Bounds on the spread of a π₁ hole in 3-fluoropyridine

3-Fluoropyridine, C₅H₄FN, is the planar ring N–CH–C(F)–CH–CH–CH, numbered 1 to 6 in that order, with F7 on C3. The ring atoms lie on a circle in the yz plane, with z pointing from its centre to N1 and numbers increasing from +z towards +y, and outside bonds are radial. It has N1–C2 = 1.33, C2–C3 = 1.40, C3–C4 = 1.39, C4–C5 = 1.40, C5–C6 = 1.40, C6–N1 = 1.33, C3–F7 = 1.34 and C–H = 1.09 Å. Ĥ is the Coulomb Hamiltonian of 8 π electrons (42 more are frozen) in 7 orbitals: π₁² π₂² π₃² π₄² of Hartree–Fock (RHF) in cc-pVDZ, and the 3 virtual π combinations closest to the STO-3G space. Its rounded integrals define a finite-basis problem, not the continuum one. Energies are in eV, with totals counted from E(RHF) = −345.565 Eh. The Fock levels are π₁ −19.12 (84% on F7), π₂ −14.85 (28% on N1), π₃ −10.63 (38% on C4), π₄ −9.54 (27% on C6), π₅ 5.43 (33% on C4), π₆ 5.80 and π₇ 11.82. Percentages are uncertified weights of orbitals on atoms and, below, of vectors in excitations i → a of the RHF determinant (only the largest are listed).

ψ is the lowest of 490 ¹A′ states (in Cs). An electron is suddenly removed from π₁. Bound the probability F(t) that the ion is left less than t above ψ, from k Lanczos steps on the normalized hole state. Their diagonal and off-diagonal elements a_k and b_k are fixed by its first 2k energy moments (ψ comes from an untimed, verified diagonalization). Bounds are rounded outwards. Widths are taken from the printed bounds; other table entries, intermediate steps and diagnostics use unrounded values.

The π₁ spin orbital has occupation 0.9986, and its hole spreads over 784 ²A″ states with mean a₁ = 19.097, against Koopmans' 19.12. The variance, b₁² = 3.793², is 26% π₁ π₄ → π₆, 13% π₁ π₃ → π₆ and 12% π₁² → π₆. By Cantelli, F(15) ≤ 3.793²/(3.793² + 4.097²) ≈ 0.462 and F(27) ≥ 7.903²/(3.793² + 7.903²) ≈ 0.812.

With a₂ = 39.341 and b₂ = 11.390, the orthonormal polynomials at t = 21 are p₁ = 1.903/3.793 = 0.5017 and p₂ = (−18.341×0.5017 − 3.793)/11.390 = −1.1409. So a line at 21 can hold at most 1/(1 + 0.5017² + 1.1409²) ≈ 0.392. It does so when the Lanczos matrix is extended to 3×3 with the diagonal element 21 − 11.390×0.5017/(−1.1409) ≈ 26.0, which gives the rounded weights 0.5939 at 17.2, 0.3916 at 21 and 0.0146 at 46.3. By the Chebyshev–Markov–Stieltjes inequalities, its weight below t, without and with that line, encloses the true one: F(21) is in [0.593, 0.986]. No gap is needed.

The chain goes on with (a, b) = (42.1, 8.8), (42.8, 20.4), …, and 32 steps take 12 ms. The table bounds F(t), and its last row the most that any cell of a fine partition of the energy axis can hold:
t | k = 1 | k = 2 | k = 4 | k = 8 | k = 16 | k = 32
15 | [0, 0.462] | [0, 0.165] | [0, 0.017] | [0, 0.011] | [0, 0.003] | [0, 0.001]
17 | [0, 0.767] | [0, 0.535] | [0, 0.162] | [0, 0.109] | [0, 0.040] | [0, 0.008]
18 | [0, 0.923] | [0, 0.888] | [0, 0.841] | [0, 0.803] | [0, 0.780] | [0.002, 0.733]
19 | [0, 1] | [0.058, 0.982] | [0.519, 0.945] | [0.640, 0.938] | [0.718, 0.929] | [0.793, 0.884]
20 | [0.053, 1] | [0.359, 0.985] | [0.781, 0.948] | [0.836, 0.940] | [0.852, 0.938] | [0.884, 0.935]
21 | [0.201, 1] | [0.593, 0.986] | [0.851, 0.951] | [0.881, 0.944] | [0.902, 0.939] | [0.927, 0.936]
23 | [0.514, 1] | [0.799, 0.988] | [0.894, 0.960] | [0.909, 0.951] | [0.928, 0.941] | [0.933, 0.938]
27 | [0.812, 1] | [0.908, 0.992] | [0.918, 0.985] | [0.928, 0.973] | [0.935, 0.958] | [0.938, 0.949]
any one line | ≤ 1 | ≤ 0.98 | ≤ 0.94 | ≤ 0.93 | ≤ 0.88 | ≤ 0.82

Diagonalization (uncertified) finds the main lines 0.058 at 17.63 (26% π₄² → π₅), 0.084 at 17.89 (39% π₃ π₄ → π₅), 0.69 at 18.11 (63% π₁ hole) and 0.093 at 19.63 (20% π₃² → π₅). The widest interval left, at t = 18, is 0.11 eV from the line at 18.11. By k = 32, at least 18% of the π₁ hole is provably outside its strongest line.

For each hole, the same bounds on F at a window's two ends bound the weight in it:
hole | occupation | a₁ | b₁ | k | heaviest Ritz line | window | weight in it
π₁ | 0.999 | 19.10 | 3.79 | 32 | 0.813 at 18.05 | 16 to 20 | [0.883, 0.935]
π₂ | 0.982 | 15.26 | 3.21 | 32 | 0.728 at 13.52 | 12 to 16 | [0.727, 0.729]
π₃ | 0.960 | 11.40 | 3.21 | 32 | 0.934 at 10.59 | 9 to 13 | [0.934, 0.935]
π₄ | 0.960 | 10.30 | 2.92 | 32 | 0.955 at 9.70 | 8 to 12 | [0.955, 0.956]